Two-electron density-matrix bounds for quartet NiCH₂⁺, (9e, 7o)

The model geometry, chosen for the quartet, is planar C2v, with these bond lengths in Å: Ni–C 1.84; each C–H 1.11. Angle: H1–C–H2 126°. H is the Coulomb Hamiltonian of 9 electrons in the 7 natural orbitals of a ⁴B₂ CASSCF/cc-pVDZ solution, with 13 inner orbitals (7 a₁, 2 b₁, 4 b₂) kept full. This finite model is defined by its integrals in double precision, and its lower bounds say nothing about the continuum.

Orbitals (C2v labels; main atomic weights):
1 (a₁): σ(C–H); C 2s 52%, H 1s 39%
2 (b₁): Ni 3d
3 (a₁): σ(Ni–C); C 2p 56%, Ni 3d 16%
4 (a₁): on Ni; Ni 3d 81%, Ni 4s 10%
5 (b₁): C 2p
6 (a₂): Ni 3d
7 (a₁): σ*(Ni–C); Ni 4s 61%, C 2p 16%, non-valence 13%

The determinant Φ with occupations |2221110⟩ and unpaired spins up lies at −1545.5597 hartree. E is H's lowest quartet eigenvalue, in millihartree (mEh) from there, and −E will be called the correlation energy. How closely does each positivity condition bound E, and what does it forbid?

Energy bounds are rounded outwards (lower ones down, upper ones up). The gaps and percentages that follow come from the printed numbers, and are rounded up where marked ≤ and down where marked ≥.

⟨H⟩ is linear in the one- and two-electron density matrices (the moments), so its minimum under conditions that every state obeys is a lower bound, here certified in interval arithmetic. The minimizing moments are called the optimum. With annihilators a, occupations n = a†a and their total N, ⟨B†B⟩ ≥ 0 for any linear combination B of monomials aa (D), a†a† (Q) or a†a (G). For aaa (T1) or a†aa (T2), the three-electron terms cancel in ⟨B†B + BB†⟩ ≥ 0. With S_z = S = 3/2, the sum rules are ⟨X(N↑ − 6)⟩ = ⟨X(N↓ − 3)⟩ = ⟨XS₊⟩ = 0 for X = 1 or a†a. They fix 15 ↑↑, 18 ↑↓ and 3 ↓↓ electron pairs, and 0, 4 and 6 hole pairs. The 595 distinct moments fill blocks of these sizes.
operators | A₁ | A₂ | B₁ | B₂
D, Q, ΔS_z = 0 | 21 | 8 | 16 | 4
D, Q, ΔS_z = ±1 | 7 | 4 | 8 | 2
G, ΔS_z = 0 | 42 | 16 | 32 | 8
G, ΔS_z = ±1 | 21 | 8 | 16 | 4
T1, ΔS_z = ±1/2 | 48 | 27 | 48 | 24
T1, ΔS_z = ±3/2 | 8 | 7 | 12 | 8
T2, ΔS_z = ±1/2 | 172 | 88 | 158 | 72
T2, ΔS_z = ±3/2 | 48 | 27 | 48 | 24

H couples Φ by V = 52 mEh to a function with occupations |2211111⟩ that lies Δ = 391 above it, so those two alone reach about Δ/2 − √(V² + Δ²/4) = −6.8. Full CI (64 ⁴B₂ functions) gives a state Ψ with the leading weights |2221110⟩ 0.952, |2211111⟩ 0.022, |2201112⟩ 0.016, |2112210⟩ 0.0047, |2202111⟩ 0.0029, |2111211⟩ 0.0011 and occupations 1.999, 1.994, 1.933, 1.007, 1.006, 1.000, 0.060. Ψ proves E ≤ −29.5395 and is numerically exact, so a lower bound's gap to that is its own slack. Among cheaper upper bounds, CISD (42 functions) gives −29.434 and CISDT (62 functions) gives −29.5320, with excitations counted by orbital occupations.

In the ladder, Pauli caps each spin orbital at one electron. An eigenvalue is the least value of a condition's mean square over B with coefficients of norm 1, and the last column has those below −10⁻⁵ of the next two conditions, at each optimum.
conditions | E ≥ | gap | gap over −E | seconds | eigenvalues
D | −8376 | 8346.4605 | 28255% | 0.3 | Q −3.5, G −17
D+Pauli | −6641 | 6611.4605 | 22382% | 0.3 | Q −1.0, G −6.6
DQ | −432 | 402.4605 | 1362% | 0.3 | G −0.83, T1 −0.46
DG | −31.57 | 2.0305 | 6.9% | 0.5 | Q −0.0082, T1 −0.0072
DQG | −30.049 | 0.5095 | 1.7% | 0.7 | T1 −0.0013, T2 −0.0017
DQG+T1 | −29.6367 | 0.0972 | 0.33% | 1.2 | T2 −0.00028
DQG+T2 | −29.5396 | 0.0001 | ≤ 0.00034% | 7.8 | –
DQG+T1+T2 | −29.5396 | 0.0001 | ≤ 0.00034% | 8.9 | –

D alone lets orbital 1 [σ(C–H)] hold 4.41 electrons, and Pauli closes 21% of the D gap.

The D+Pauli optimum violates Q, for example on orbitals 2, 6 [Ni 3d]. For B = a†₂↑a†₆↑, B†B = (1−n₂↑)(1−n₆↑) = 1 − n₂↑ − n₆↑ + n₂↑n₆↑ has the rounded mean 0.000 in Ψ, but −1.000 in that optimum. In all, Q closes 94% of the D+Pauli gap. Imposing this inequality alone gives E ≥ −6230, or 6.6% of the gain from Q. All of Q on these 2 orbitals gives E ≥ −5805, or 13% of that gain.

The DQ optimum violates G, for example on orbitals 4 [on Ni] and 5 [C 2p]. For B = a†₄↑a₅↓, B†B = (1−n₄↑)n₅↓ = n₅↓ − n₄↑n₅↓ has the rounded mean 0.000 in Ψ, but −0.170 in that optimum. In all, G closes 99.9% of the DQ gap. Imposing this inequality alone gives E ≥ −428, or 1.0% of the gain from G. All of G on these 2 orbitals gives E ≥ −427, or 1.2% of that gain.

The DG optimum violates Q, for example on orbitals 1 [σ(C–H)], 3 [σ(Ni–C)] and 7 [σ*(Ni–C)]. Take B₁ = a†₇↑a†₇↓, B₂ = a†₃↑a†₃↓ and B₃ = a†₁↑a†₁↓.
rounded mean of | Ψ | DG
B₁†B₁ = (1−n₇↑)(1−n₇↓) = 1 − n₇↑ − n₇↓ + n₇↑n₇↓ | 0.9568 | 0.9494
B₂†B₂ = (1−n₃↑)(1−n₃↓) = 1 − n₃↑ − n₃↓ + n₃↑n₃↓ | 0.0193 | 0.0180
B₃†B₃ = (1−n₁↑)(1−n₁↓) = 1 − n₁↑ − n₁↓ + n₁↑n₁↓ | 0.0001 | 0.0002
B₁†B₂ = a₇↓a₇↑a†₃↑a†₃↓ = a†₃↑a†₃↓a₇↓a₇↑ | −0.1244 | −0.1245
B₁†B₃ = a₇↓a₇↑a†₁↑a†₁↓ = a†₁↑a†₁↓a₇↓a₇↑ | −0.0072 | −0.0212
B₂†B₃ = a₃↓a₃↑a†₁↑a†₁↓ = a†₁↑a†₁↓a₃↓a₃↑ | 0.0011 | −0.0013
For B = B₁ + 5B₂ + 6B₃, the last column gives ⟨B†B⟩ = 0.9494 + 25×0.0180 + 36×0.0002 − 10×0.1245 − 12×0.0212 − 60×0.0013 = −0.1708, against 0.1785 in Ψ. In all, Q closes 75% of the DG gap. Imposing this 3×3 block alone gives E ≥ −31.400, or 11% of the gain from Q. All of Q on these 3 orbitals gives E ≥ −31.068, or 33% of that gain.

The DQG optimum violates T1, for example on orbitals 2, 6 [Ni 3d]. For B = a₆↓a₆↑a₂↓ (braces are anticommutators), {B†, B} = n₂↓n₆↑n₆↓ + (1−n₂↓)(1−n₆↑)(1−n₆↓) = 1 − n₂↓ − n₆↑ − n₆↓ + n₂↓n₆↑ + n₂↓n₆↓ + n₆↑n₆↓ has the rounded mean 0.0000 in Ψ, but −0.0005 in that optimum. In all, T1 closes 81% of the DQG gap. Imposing this inequality alone gives E ≥ −30.028, or 5.1% of the gain from T1. All of T1 on these 2 orbitals gives E ≥ −30.028, or 5.1% of that gain.

The DQG optimum violates T2, for example on orbitals 2 [Ni 3d], 3 [σ(Ni–C)] and 7 [σ*(Ni–C)]. Take B₁ = a†₂↓a₇↓a₇↑ and B₂ = a†₂↓a₇↑a₃↓.
rounded mean of | Ψ | DQG
{B₁†, B₁} = (1−n₂↓)n₇↑n₇↓ + n₂↓(1−n₇↑)(1−n₇↓) = n₂↓ − n₂↓n₇↑ − n₂↓n₇↓ + n₇↑n₇↓ | 0.9520 | 0.9499
{B₂†, B₂} = (1−n₂↓)n₃↓n₇↑ + n₂↓(1−n₃↓)(1−n₇↑) | 0.0031 | 0.0021
{B₁†, B₂} = −[(1−n₂↓)n₇↑ − n₂↓(1−n₇↑)]a†₇↓a₃↓ = (n₂↓ − n₇↑)a†₇↓a₃↓ | −0.0501 | −0.0504
In the last column the cross term's size exceeds the Cauchy–Schwarz limit √(0.9499×0.0021) = 0.0447. For B = B₁ + 15B₂, ⟨B†B + BB†⟩ = 0.9499 + 225×0.0021 − 30×0.0504 = −0.0896, against 0.1465 in Ψ. In all, T2 closes 99.98% of the DQG gap. Imposing this 2×2 block alone gives E ≥ −30.045, or 0.8% of the gain from T2. All of T2 on these 3 orbitals gives E ≥ −30.037, or 2.4% of that gain.

The DQG+T1 optimum violates T2, for example on orbitals 1 [σ(C–H)] and 6 [Ni 3d]. For B = a†₁↓a₆↓a₆↑, {B†, B} = (1−n₁↓)n₆↑n₆↓ + n₁↓(1−n₆↑)(1−n₆↓) = n₁↓ − n₁↓n₆↑ − n₁↓n₆↓ + n₆↑n₆↓ has the rounded mean 0.000000 in Ψ, but −0.000013 in that optimum. In all, T2 closes 99.9% of the DQG+T1 gap. Imposing this inequality alone gains next to nothing. All of T2 on these 2 orbitals gains next to nothing.

The optima's moments, here and above, are uncertified. In this selection, n with no arrow counts both spins, and S is an orbital's spin.
rounded mean of | Ψ | DQG+T1+T2 | DQG+T1 | DQG | DQ
n₁ | 1.999 | 1.999 | 1.999 | 1.998 | 1.767
n₂ | 1.994 | 1.994 | 1.993 | 1.991 | 1.529
n₃ | 1.933 | 1.933 | 1.933 | 1.932 | 1.275
n₄ | 1.007 | 1.007 | 1.008 | 1.010 | 1.144
n₅ | 1.006 | 1.006 | 1.006 | 1.007 | 0.999
n₆ | 1.000 | 1.000 | 1.000 | 1.001 | 1.386
n₇ | 0.060 | 0.060 | 0.061 | 0.061 | 0.899
a†₇↑a†₇↓a₃↓a₃↑ | −0.124 | −0.124 | −0.124 | −0.124 | −0.083
a†₇↑a†₇↓a₁↓a₁↑ | −0.007 | −0.007 | −0.008 | −0.009 | −0.005
S₄·S₆ | 0.246 | 0.246 | 0.246 | 0.245 | 0.015
S₅·S₆ | 0.244 | 0.244 | 0.244 | 0.243 | 0.024

So −29.5396 ≤ E ≤ −29.5395. CISD provably holds at least 29.434/30.049 ≥ 97.9% of the correlation energy by DQG, and 29.434/29.5396 ≥ 99.6% by DQG+T1+T2.